Second-order perturbation theory made rigorous: a lower bound on the ⁶S° energy of K¹⁴⁺

In K¹⁴⁺, N = 5 electrons move around a fixed nucleus of charge Z = 19. In atomic units their nonrelativistic Hamiltonian is H = Σ h_i + Σ 1/r_ij, with h = −½∇² − Z/r and the second sum over the 10 pairs. We bound E, the lowest energy with total spin S = 5/2, orbital angular momentum L = 0 and odd parity, in the continuum and not just in a basis set. H conserves those and the z components of S and L, so we fix them all. States and levels of H always mean those of this sector. Working is shown rounded, but the final bounds have been verified in interval arithmetic from the exact integrals. Bounds on E are rounded outwards, and the windows between them come from the printed numbers. Some other working uses unrounded values, so its last digits may not match, and a number printed as zero may only be small.

Shells and pairs
The levels of h are −Z²/2n², which is −180.5 for the K shell (1s) and −45.125 for the L shell (2s and 2p). Call everything orthogonal to them external, or X. There h ≥ −Z²/18 = −20.06. All the spins are parallel, so the K shell holds at most one electron. The lowest occupation of the shells is KL⁴, with a one-electron energy of −Z² = −361. Its only ⁶S° term comes from the configuration 1s 2s 2p³. Call it Φ. Here are the hydrogenic pair states ψ, with the mean number of pairs that Φ has in each. The last column is the squared norm of the part of ψ/r₁₂ in which both electrons are external.
pair | number | ⟨r₁₂⟩ | ⟨1/r₁₂⟩ | both external
1s2s ³S | 1 | 0.3296 | 3.571 | 0.357
1s2p ³P° | 3 | 0.2832 | 4.289 | 1.58
2s2p ³P° | 3 | 0.4688 | 2.523 | 0.575
2p² ³P | 3 | 0.3799 | 3.117 | 1.30

The upper bound
Summed over the pairs, the repulsion is 3.571 + 3·4.289 + 3·2.523 + 3·3.117 = 33.36, so the hydrogenic state has the energy −327.64. With Z − q in place of Z in its orbitals, it has −(Z² − q²) + 1.756(Z − q). That is least at q = 0.878, and gives E ≤ −328.41. Hydrogenic orbitals with the separate charges 18.9 for 1s, 18.1 for 2s and 17.3 for 2p, made orthogonal in order of n, give E ≤ −328.91.

Floors under the other states
Bazley's inequality says that 1/r₁₂ ≥ Π(Π r₁₂ Π)⁻¹Π for any projector Π on pair states. For each pair we may choose Π according to where the other electrons are, since that commutes with everything that acts on the pair. Take Π to project on the KL or LL pair states, whichever makes the number of K electrons 1, and Π = 0 if neither does. The resulting Hamiltonian conserves the occupation of the shells. With one K electron, each pair within the K and L shells keeps a repulsion of 1/⟨r₁₂⟩. All other pairs keep nothing.

In KL³X, the K and L electrons must have spin 2. Of such terms, 1s 2s 2p² ⁵P keeps the least repulsion, 3.034 + 2·3.531 + 2·2.133 + 2.632 = 16.99. In the same way, each other occupation that occurs in the sector has a floor under its energy.
occupation | one-electron energy ≥ | lowest term | repulsion kept | floor
KL³X | −335.93 | 1s 2s 2p² ⁵P | 16.99 | −318.94
KL²X² | −310.86 | 1s 2s 2p ⁴P° | 8.70 | −302.16
L⁴X | −200.56 | – | 0 | −200.56
L³X² | −175.49 | – | 0 | −175.49
Of the remaining occupations that symmetry doesn't rule out, KLX³ has the lowest floor, −282.76.
Φ itself keeps a repulsion of 27.92, for an energy of −333.08. So far, then, E ≥ −333.08.

Treating Φ exactly
We needn't give up any repulsion in Φ. Let μ = ⟨Φ|H|Φ⟩ = −327.64, and let R = (H − μ)Φ be the residual. Divide the states orthogonal to Φ into parts, such that H is at least the operator that equals μ + g_c on part c, and let w_c be the squared norm of R in that part. For a state aΦ + Σ χ_c, completing the square in each χ_c gives
⟨H − μ + x⟩ ≥ x|a|² + Σ [2 Re(a⟨χ_c|R⟩) + (x + g_c)|χ_c|²] ≥ [x − Σ w_c/(x + g_c)]|a|².
So E ≥ μ − x whenever every x + g_c is positive and x ≥ Σ w_c/(x + g_c). This is the Feshbach–Schur, or Löwdin, bound. Each gap g_c is a floor less μ.

Since Φ is an eigenstate of Σ h_i, R is just the part of (Σ 1/r_ij)Φ that is orthogonal to Φ. Its weight in L³X² is 0.357 + 3·1.58 = 5.10. Its weight in KL³X can be estimated from the spherical mean Y(r) of the potential that an outer electron feels from the others. The external part of Y times its orbital has a squared norm of ⟨Y²⟩ less the part within K and L, which is 198.8 − 179.8 = 19.1 for 2s and 230.5 − 213.0 = 17.5 for 2p. That adds up to 71.6 over the outer electrons, and with exchange and the other moves it is 51.5. Its whole squared norm is the variance σ² = 63.0, and the lowest gap is g = 8.70. Temple's inequality would give x = σ²/g = 7.24. Our inequality with a single part needs x(x + 8.70) = 63.0, or x = 4.70. But not all of R lies at the lowest floor. With one part for each occupation, x = 4.21:
part | weight w | gap g | w/(x + g)
KL³X | 51.5 | 8.70 | 3.98
KL²X² | 5.63 | 25.48 | 0.19
L⁴X | 0.832 | 127.1 | 0.01
L³X² | 5.10 | 152.2 | 0.03

Step 1
We can divide a part further by the hydrogenic shell n of its external electrons, counting the continuum as n = ∞. Beyond shell n, each has h ≥ −Z²/2(n + 1)². At each step we try separating the next shell wherever we can, as far as n = 4 for one external electron and n = 3 for two.

Fixing the angular momentum l of a lone external electron fixes the parity of the others and limits their L, which can rule out their lowest term. In each part of KL³X that isn't yet divided by l, we try separating l = 0, the only l with any weight that would raise the floor.

The Hamiltonian H′ behind the floors discards D = H − H′ ≥ 0, whose mean in Φ is Δ = 33.36 − 27.92 = 5.44. With P = |Φ⟩⟨Φ|, our bound amounts to dropping (1 − P)D(1 − P). If we drop (1 − τP)D(1 − τP) instead, R is multiplied by τ, and Φ loses (1 − τ)²Δ. Writing s = Σ w_c/(x + g_c), the condition becomes x ≥ (1 − τ)²Δ + τ²s, which at the best τ is x ≥ sΔ/(s + Δ).

Of the five divisions that we try, we list the best two.
try | x falls by
separate n = 3 in KL³X | 0.85
separate l = 0 in KL³X | 0.06
use the discarded repulsion | 1.66
So we use the discarded repulsion. Then x = 2.55, with s = 4.81.

Step 2
try | x falls by
separate n = 3 in KL³X | 0.37
separate l = 0 in KL³X | 0.03
separate n = 3 in KL²X² | 0.01
separate n = 3 in L⁴X | 0.00
separate n = 3 in L³X² | 0.00
So we separate n = 3 in KL³X. Then x = 2.18, with:
part | weight w | gap g | w/(x + g)
KL³X with n = 3 for X | 19.1 | 8.70 | 1.75
KL³X with n ≥ 4 for X | 32.4 | 17.48 | 1.65

Step 3
The floors don't need any repulsion in Φ. So where Π would put a pair's electron back in the L shell to make KL⁴, we can instead project on pairs with that electron in shell n = 3. The largest eigenvalue of r₁₂ is under 13.62/Z with a K partner and 16.81/Z with an L partner, so that shell's floor in KL³X rises by 19(1/13.62 + 3/16.81) = 4.79. But Φ then keeps no repulsion, so Δ grows to 33.36.

Of the six divisions that we try, we list the best three.
try | x falls by
separate l = 0 in KL³X with n = 3 for X | 0.01
separate n = 4 in KL³X | 0.08
separate n = 3 in KL²X² | 0.02
let the n = 3 electron of KL³X feel the repulsion | −0.58
So we separate n = 4 in KL³X. Then x = 2.10, with:
part | weight w | gap g | w/(x + g)
KL³X with n = 4 for X | 5.24 | 17.48 | 0.27
KL³X with n ≥ 5 for X | 27.2 | 21.54 | 1.15

Step 4
Of the six divisions that we try, we list the best three.
try | x falls by
separate l = 0 in KL³X with n = 3 for X | 0.01
separate l = 0 in KL³X with n ≥ 5 for X | 0.00
separate n = 3 in KL²X² | 0.02
let the n = 3 electron of KL³X feel the repulsion | −0.49
We keep a try only if it lowers x by at least 1.2%, before rounding. Here none does, so we stop.

The proof
Take x = 2.11. The lowest gap of any state is 8.70, so every x + g_c is positive, and Σ w_c/(x + g_c) = 19.056/10.815 + 5.2370/19.589 + 27.168/23.650 + 5.6312/27.588 + 0.83168/129.20 + 5.1024/154.26 = 3.422. With Δ = 5.437, that makes sΔ/(s + Δ) = 2.100 ≤ x. So E ≥ μ − 2.11, with μ ≥ −327.65.

Result
−329.76 ≤ E ≤ −328.91. The window of 0.85 is 2.5% of the hydrogenic state's repulsion, where Bazley's inequality alone left 4.17.